Free energy of a mixed-spin Heisenberg cluster on an open chain of 8

Quantum spins a, c, e, g of size 1/2 and b, d, f, h of size 1 have H = ΣJ S·S′ = a·b + c·d + e·f + g·h − (b·c + d·e + f·g). With ħ and Boltzmann's constant 1, bound F = −T ln Z at T = 1.

Bounds are rounded outwards (lower ones down, upper ones up), and the gaps between them come from the printed numbers.

There are 2⁴ × 3⁴ = 1296 states. With X = S(S + 1) = 3/4 and 2, the means mₙ of Hⁿ over them are m₁ = 0, m₂ = ΣJ²XX′/3 = (4×(3/4)×2 + 3×(3/4)×2)/3 = 7/2 and, with no triangles, m₃ = −ΣJ³XX′/6 = −(4×(3/4)×2 − 3×(3/4)×2)/6 = −1/4. Exact integer traces give the next ones as 251/8, −125/16, 12863/32, −41027/192.

Adding angular momenta, a·b ≥ −1, −b·c ≥ −1/2, c·d ≥ −1, −d·e ≥ −1/2, e·f ≥ −1, −f·g ≥ −1/2 and g·h ≥ −1, so H ≥ −11/2. Likewise a·b ≤ 1/2, −b·c ≤ 1, c·d ≤ 1/2, −d·e ≤ 1, e·f ≤ 1/2, −f·g ≤ 1 and g·h ≤ 1/2, so H ≤ 5.

Z/1296 is the mean over the spectrum of φ(x) = exp(−x), whose derivatives alternate in sign. A Gauss, Radau or Lobatto rule replaces the spectrum by a few weighted nodes with the same first K moments. It fixes none, one or both of those two ends as nodes, and the others are the roots of an orthogonal polynomial. By Hermite's remainder it overestimates Z if it has a node at −11/2, and otherwise underestimates it.
K = 2: Radau gives (14/135) φ(−11/2) + (121/135) φ(7/11) ≈ 25.38 + 0.47, so F ≥ −10.420.
   Radau gives (50/57) φ(−7/10) + (7/57) φ(5) ≈ 1.766 + 0.001, so F ≤ −7.736.
K = 3: Lobatto gives (34/609) φ(−11/2) + 0.8719 φ(−1/16) + (41/567) φ(5) ≈ 13.66 + 0.93 + 0.0005, so F ≥ −9.848.
   Gauss, from the roots of 14x² + x − 49, gives 0.4905 φ((−1 − 3√305)/28) + 0.5095 φ((−1 + 3√305)/28) ≈ 3.302 + 0.081, so F ≤ −8.385.
K = 4: Radau, from the roots of 369x² − 394x − 1024, gives 0.021739 φ(−11/2) + 0.60424 φ(−1.2154) + 0.3740 φ(2.283) ≈ 5.319 + 2.037 + 0.038, so F ≥ −9.168.
   Radau, from the roots of 612x² + 808x − 1607, gives 0.34508 φ(−2.410) + 0.62475 φ(1.090) + 0.030170 φ(5) ≈ 3.842 + 0.210 + 0.0002, so F ≤ −8.566.
K = 5: Lobatto, from the roots of 12462x² + 2052x − 33623, gives 0.013165 φ(−11/2) + 0.4671 φ(−1.727) + 0.5002 φ(1.562) + 0.01951 φ(5) ≈ 3.221 + 2.627 + 0.105 + 0.0001, so F ≥ −8.951.
   Gauss, from the roots of 1070x³ + 263x² − 9573x − 653, gives 0.1829 φ(−3.083) + 0.6088 φ(−0.06812) + 0.2083 φ(2.906) ≈ 3.992 + 0.652 + 0.011, so F ≤ −8.704.
K = 6: Radau, from the roots of x³ − 1.2481x² − 7.3516x + 3.5353, gives 0.006762 φ(−11/2) + 0.28681 φ(−2.4104) + 0.5588 φ(0.4583) + 0.1476 φ(3.200) ≈ 1.655 + 3.195 + 0.353 + 0.006, so F ≥ −8.818.
   Radau, from the roots of x³ + 1.8390x² − 6.8433x − 4.7937, gives 0.12259 φ(−3.4275) + 0.5461 φ(−0.6303) + 0.32072 φ(2.219) + 0.010554 φ(5) ≈ 3.776 + 1.026 + 0.035 + 7×10⁻⁵, so F ≤ −8.743.

Twenty traces took 0.8 s. Gaps are relative to −T ln 1296 − F, which is 1.60 at the last row's midpoint, and some odd K are skipped.
K | F ≥ | F ≤ | gap
6 | −8.818 | −8.743 | 4.7%
7 | −8.788 | −8.764 | 1.5%
8 | −8.7746 | −8.7688 | 0.36%
9 | −8.7723 | −8.7707 | 0.10%
10 | −8.77139 | −8.77109 | 0.019%
12 | −8.7712182 | −8.7712084 | 0.00061%
14 | −8.77121254 | −8.77121230 | 1.5×10⁻⁵%
For the lower bound at K = 6, the floor −5.02 from a certified diagonalization gives −8.802.

Lieb's coherent-state bounds put Z/1296 between those of classical spins of lengths S and S + 1. On this tree they are products of sinh(u)/u over bonds, where u is |J|/T times the two lengths. The shorter spins have u = 1/2 (×7) and the longer ones 3 (×7), so −15.61 ≤ F ≤ −7.45.

The susceptibility has χT = tr M²e^(−H/T)/Z, with M = ΣSᶻ. The same rules bound that trace, on the spectrum weighted by M², and it is divided by the opposite bound on Z. The mean of M² over all states is ΣX/3 = 11/3, that of M²H is (2/9)ΣJXX′ = 1/3, and higher powers of H give 59/6, 2, 626/9, 557/36. With K = 12:
T | F ≥ | F ≤ | χT ≥ | χT ≤
4 | −29.105 | −29.104 | 3.493 | 3.494
2 | −15.193 | −15.192 | 3.177 | 3.178
1 | −8.772 | −8.771 | 2.401 | 2.403
1/2 | −6.222 | −6.217 | 1.31 | 1.35
1/4 | −5.48 | −5.34 | 0.39 | 1.47